14 strictly correlated electrons in a dome-shaped cloud

In continuous three-dimensional space, 14 electrons have a density ρ ∝ (1 − r²/4)³ for r < 2. Pairs at distance d repel with w = 1/d. V is the least mean repulsion of any plan, a joint distribution of the 14 positions with density ρ.

Bounds on V and on integrals are rounded outwards (lower ones down, upper ones up), and percentages come from the printed numbers unless stated otherwise. The tangent's constant term is rounded down.

For a closed-form bound, project each position stereographically to a unit vector X in four dimensions, with r = 0.91 on the equator. Then 1/d = cc′/|X − X′| for c² = 1.82/(0.8281 + r²). By its tangent in |X − X′|² near 1.45², 1/|X − X′| is at least 0.7064 + 0.328 X·X′. The pair sums are squares of Σc and ΣcX less self-terms, and a mean square is at least the squared mean. With ∫ρc ≥ 14.31, ∫ρc² ≤ 15.13 and |∫ρcX| ≥ 0.67, this gives V ≥ ½[0.7064(14.31² − 15.13) + 0.328(0.67² − 15.13)] ≥ 64.5.

Upper bounds. The mean number N(r) within r is 1, 2, … at r = 0.458, 0.589, 0.687, 0.771, 0.847, 0.918, 0.988, 1.06, 1.13, 1.20, 1.28, 1.38, 1.50. Cut ρ into 2800 thin shells of equal weight, deal them into 200 equally likely configurations, optimize each one's angles and rotate it at random. Placing electrons at N(r) = t, 1 + t, 2 + t, … for 0 < t < 1 gives V ≤ 69.405, the zigzag t, 2 − t, 2 + t, 4 − t, 4 + t, … gives 69.325, and annealing the deal gives 69.293 (11 s).

Lower bounds. Suppose w ≥ g = u(r) + u(r′) + Σ_{l≤L} K_l(r, r′) P_l(cos θ) at all radii and mutual angles θ, where each kernel K_l is positive semidefinite. Summed over all pairs and self-pairs, its term is a sum of squared multipole moments, which average at least those of ρ (zero for l > 0). So V ≥ 13∫ρu + ½∬ρρK₀ − ½Σ∫ρK_l(r, r). A semidefinite program finds g in 20 radial splines, and interval arithmetic checks it everywhere, lowering it slightly where needed. Gaps to the best plan are relative to its repulsion:
L | unknowns | V ≥ | gap | time | g at r = r′ = 0.99
0 | 210 | 49.423 | 29% | 6 s | 0.505
1 | 420 | 64.749 | 6.6% | 10 s | 0.712 + 0.312 cos θ
2 | 630 | 67.858 | 2.1% | 7 s | 0.779 + 0.418 cos θ + 0.144 P₂
3 | 840 | 69.075 | 0.31% | 8 s | 0.822 + 0.494 cos θ + 0.235 P₂ + 0.083 P₃
4 | 1050 | 69.232 | 0.088% | 12 s | 0.840 + 0.529 cos θ + 0.283 P₂ + 0.119 P₃ + 0.031 P₄
6 | 1470 | no gain | 0.088% | 20 s | 0.840 + 0.530 cos θ + 0.284 P₂ + 0.120 P₃ + 0.031 P₄
Terms of g under 0.0005 in size are left out.

So 69.232 ≤ V ≤ 69.293. What follows is uncertified. In the best plan, multipole fluctuations account for 4% of the unrounded gap (l = 0), 7% (l = 1), 6% (l = 2), 5% (l = 3) and 13% (l = 4). The rest is any other l, w − g on the plan's pairs, and discretization.

The bound's derivative approximates the Kantorovich potential v = δV/δρ; a trap −v would balance the repulsion. The last three columns are averages over the best plan, for an electron at r and for the count within r:
r | N(r) | ρ | v − v(1.7) | r² × outward force | distance to nearest neighbour | count's variance
0.26 | 0.20 | 2.6 | 6.84 | 0.18 | 0.78 | 0.2
0.38 | 0.59 | 2.5 | 6.48 | 0.53 | 0.78 | 0.3
0.59 | 2.01 | 2.1 | 5.56 | 1.79 | 0.82 | 0.3
0.73 | 3.49 | 1.8 | 4.82 | 3.02 | 0.83 | 3.2
0.84 | 4.91 | 1.5 | 4.20 | 4.04 | 0.89 | 1.2
0.94 | 6.31 | 1.3 | 3.62 | 5.10 | 0.89 | 0.4
1 | 7.18 | 1.2 | 3.28 | 5.71 | 0.88 | 1.2
1.1 | 8.62 | 0.93 | 2.72 | 6.64 | 0.94 | 3.7
1.2 | 9.98 | 0.72 | 2.19 | 7.46 | 0.98 | 1.7
1.4 | 12.21 | 0.36 | 1.21 | 8.79 | 1.1 | 0.2
1.6 | 13.51 | 0.13 | 0.372 | 9.80 | 1.2 | 0.7
1.7 | 13.82 | 0.059 | 0 | 10.22 | 1.3 | 0.3

How closely the rounded series for g follow w at r = r′ = 0.99 (rounded and not yet lowered, they can slightly exceed it):
θ | w | L = 1 | L = 2 | L = 4 | L = 6
15° | 3.869 | 1.013 | 1.312 | 1.722 | 1.725
30° | 1.951 | 0.982 | 1.231 | 1.514 | 1.516
45° | 1.320 | 0.933 | 1.111 | 1.251 | 1.252
60° | 1.010 | 0.868 | 0.970 | 1.008 | 1.008
75° | 0.830 | 0.793 | 0.830 | 0.827 | 0.827
90° | 0.714 | 0.712 | 0.707 | 0.710 | 0.710
105° | 0.637 | 0.631 | 0.613 | 0.636 | 0.635
120° | 0.583 | 0.556 | 0.552 | 0.583 | 0.583
150° | 0.523 | 0.442 | 0.507 | 0.521 | 0.520
180° | 0.505 | 0.400 | 0.505 | 0.506 | 0.505

Each program's dual is a relaxed pair distribution. In any plan 14 + 2⟨Σ_{i<j} P_l(cos θ)⟩ is a mean square, but these distributions need to keep it nonnegative only for l ≤ L:
l | L = 1 | L = 2 | L = 4 | L = 6 | plan
1 | 0.3 | 0.03 | 0.02 | 0.02 | 0.01
2 | −73 | 1.4 | 1.0 | 1.0 | 1.4
3 | 34 | −64 | 2.4 | 2.5 | 0.9
4 | 73 | 80 | 1.1 | 1.1 | 0.8
5 | −9 | 4 | 6 | 7 | 2.5
6 | −29 | 52 | 56 | 57 | 52